The quadrupole moment Θ_xx of cis-HGeOH from energy bounds alone

HGeOH is a chain H–Ge–O–H′ with dihedral angle τ (0° is cis), with z pointing from Ge to O and H in the yz plane on the +y side. It has Ge–H = 1.63 Å, Ge–O = 1.80 Å, O–H′ = 0.97 Å, ∠HGeO = 96°, ∠H′OGe = 115° and τ = 0°. Ĥ is the Coulomb Hamiltonian of 8 electrons (34 more are frozen) in 8 orbitals: 14a′² 5a″² 15a′² 16a′² of Hartree–Fock (RHF) in cc-pVDZ, and the 4 virtual combinations closest to the STO-3G space. Its rounded integrals define a finite-basis problem, not the continuum one. Energies are in mEh, with totals counted from E(RHF) = −2151.354 Eh. The Fock levels are 14a′ −612 (50% on O), 5a″ −494 (92% on O), 15a′ −478 (59% on O), 16a′ −345 (72% on Ge), 6a″ 117 (92% on Ge), 17a′ 321 (70% on Ge), 18a′ 417 (59% on Ge) and 19a′ 597 (57% on H′). Percentages are uncertified weights of orbitals on atoms and, below, of vectors in excitations i → a of the RHF determinant (only the largest are listed).

ψ is the lowest of 924 ¹A′ states (in Cs), and A is the quadrupole moment Θ_xx, ½Σq(3x² − r²) over all charges q, about the centre of nuclear charge (in ea₀²). Operators are projected on these states. Enclose ⟨A⟩ in ψ from the concavity of the lowest energy of Ĥ + λA, using a sharp floor under the second level and these trial states, found anew at each λ in fixed orbitals: Ritz vectors in the Hartree–Fock determinant's Krylov spaces. Bounds are rounded outwards. Widths are taken from the printed bounds; other table entries, intermediate steps and diagnostics use unrounded values.

As exceptions, the worked example's bounds on ⟨A⟩, its δ, each λ* and ratios quoted in the text come from the printed numbers. The Ritz bound U is rounded up, and Temple's L down.

Shell by shell, RHF gives −21.360 (nuclei and frozen electrons) + 2×3.528 (14a′) + 2×2.195 (5a″) + 2×3.771 (15a′) + 2×2.680 (16a′) ≈ 2.99. A's spectrum lies between A₋ = −17 and A₊ = 17.5. With ψ as a trial state, the lowest ¹A′ level of Ĥ + λ(A − 3) obeys E₀(λ) ≤ E₀(0) + λ(⟨A⟩ − 3). So ⟨A⟩ is enclosed by a Ritz bound U ≥ E₀(0) and Temple's L = E − σ²/(β − E) ≤ E₀(±λ), where E and σ are a trial state's mean energy and spread. β is the second level (at λ = 0, 81% 5a″ → 6a″) rounded down, and is proved by an untimed Cholesky factorization after lifting the lowest state. λ is in mEh per ea₀².

Krylov 6 (6 functions) has U = −40.70. At λ = 5, L = −43.859 − 25.152²/(243 + 43.859) ≈ −46.07, so ⟨A⟩ ≥ 3 + (−46.07 + 40.70)/5 ≈ 1.92. At λ = −5, L = −39.119 − 15.903²/(274 + 39.119) ≈ −39.93, so ⟨A⟩ ≤ 3 + (−40.70 + 39.93)/5 ≈ 2.85.
λ | E | σ | β | L | ⟨A⟩
−20 | −42.78 | 12.3 | 320 | −43.20 | ≤ 3.13
−10 | −38.99 | 12.5 | 290 | −39.47 | ≤ 2.88
−5 | −39.12 | 15.9 | 274 | −39.93 | ≤ 2.85
−2 | −39.89 | 18.5 | 265 | −41.02 | ≤ 3.16
−1 | −40.27 | 19.4 | 262 | −41.52 | ≤ 3.82
0 | −40.71 | 20.4 | 259 | −42.10 | –
1 | −41.21 | 21.3 | 255 | −42.75 | ≥ 0.95
2 | −41.78 | 22.3 | 252 | −43.47 | ≥ 1.61
5 | −43.86 | 25.2 | 243 | −46.07 | ≥ 1.92
10 | −48.66 | 30.0 | 226 | −51.95 | ≥ 1.87
20 | −63.60 | 40.0 | 190 | −69.91 | ≥ 1.53

Summed over excited states, the uncertified curvature −E₀″(0) is χ = 2×2.03²/300 (81% 5a″ → 6a″) + 2×0.769²/391 (72% 16a′ → 17a′) + 2×0.990²/528 (54% 16a′ → 18a′) + 2×2.37²/708 (69% 14a′ → 18a′) + … ≈ 0.0639. If the uncertainty δ = U − L(0) = 1.40 and χ stayed constant, ±λ would give a width of 2δ/λ + χλ, which is least, 0.85, at λ* = √(2.80/0.0639) ≈ 6.6. Of the actual 0.93, rounding aside, about 52% comes from the errors of L, 35% from curvature and the rest from the error of U. Upper bounds E cannot replace L: doing so at λ = ±0.5 would claim [2.514, 2.545], and miss the true 2.502.

For each trial space, trying round λ in a range set by λ*, the excitation gap and A's spread, and with the width in units of 0.485, the distance from RHF's 2.987 to the uncertified true 2.502:
trial | dimension | ms each | δ | λ* | best λ tried | lower | upper | width
RHF | 1 | <0.1 | 170 | 73 | 20, −50 | −11 | 9 | 41
Krylov 2 | 2 | 0.7 | 27 | 29 | ±20 | −0.8 | 4.4 | 11
Krylov 4 | 4 | 1 | 4.8 | 12 | ±10 | 1.2 | 3.2 | 4.1
Krylov 6 | 6 | 2 | 1.4 | 6.6 | ±5 | 1.92 | 2.85 | 1.9
Krylov 8 | 8 | 3 | 0.21 | 2.6 | ±2 | 2.31 | 2.66 | 0.72
Krylov 12 | 12 | 4 | 0.0066 | 0.45 | ±0.5 | 2.472 | 2.531 | 0.12
Krylov 16 | 16 | 5 | 0.00011 | 0.059 | ±0.05 | 2.4978 | 2.5055 | 0.016

From Krylov 6 to Krylov 16, δ shrinks 13000-fold and the width 120-fold. The RHF value, 2.98688, is first excluded by Krylov 6, and Krylov 16 proves that correlation in this space lowers ⟨A⟩ by 0.4813 to 0.4891 ea₀². ⟨A⟩ is positive, as Krylov 4 is the first to prove. Of the uncertified shift, −0.485, changes of occupation (chiefly 15a′ −0.022, 16a′ −0.037, 6a″ +0.036, 17a′ +0.021 and 18a′ +0.024) supply −0.174. The other −0.311 is off-diagonal, A_pq times the density matrix, with its largest terms from 5a″–6a″ (2×1.43×(−0.0809) ≈ −0.23), 14a′–18a′ (2×1.57×(−0.0235) ≈ −0.074) and 16a′–18a′ (2×0.695×0.0274 ≈ 0.038).

Varying Ge–O, with new orbitals but λ kept near its best value above, Krylov 16 gives:
Ge–O | RHF value | β − U | δ | λ | lower | upper
1.60 Å | 2.81 | 377 | 1.4×10⁻⁵ | ±0.02 | 2.4164 | 2.4190
1.80 Å | 2.99 | 300 | 0.00011 | ±0.05 | 2.4978 | 2.5055
2.10 Å | 3.47 | 207 | 0.0036 | ±0.2 | 2.814 | 2.868
2.40 Å | 4.11 | 144 | 0.066 | ±0.2 | 2.81 | 3.50
2.90 Å | 5.3 | 85 | 0.15 | ±0.2 | 2.3 | 4.0

So ⟨A⟩ rises at each step up to 2.10 Å.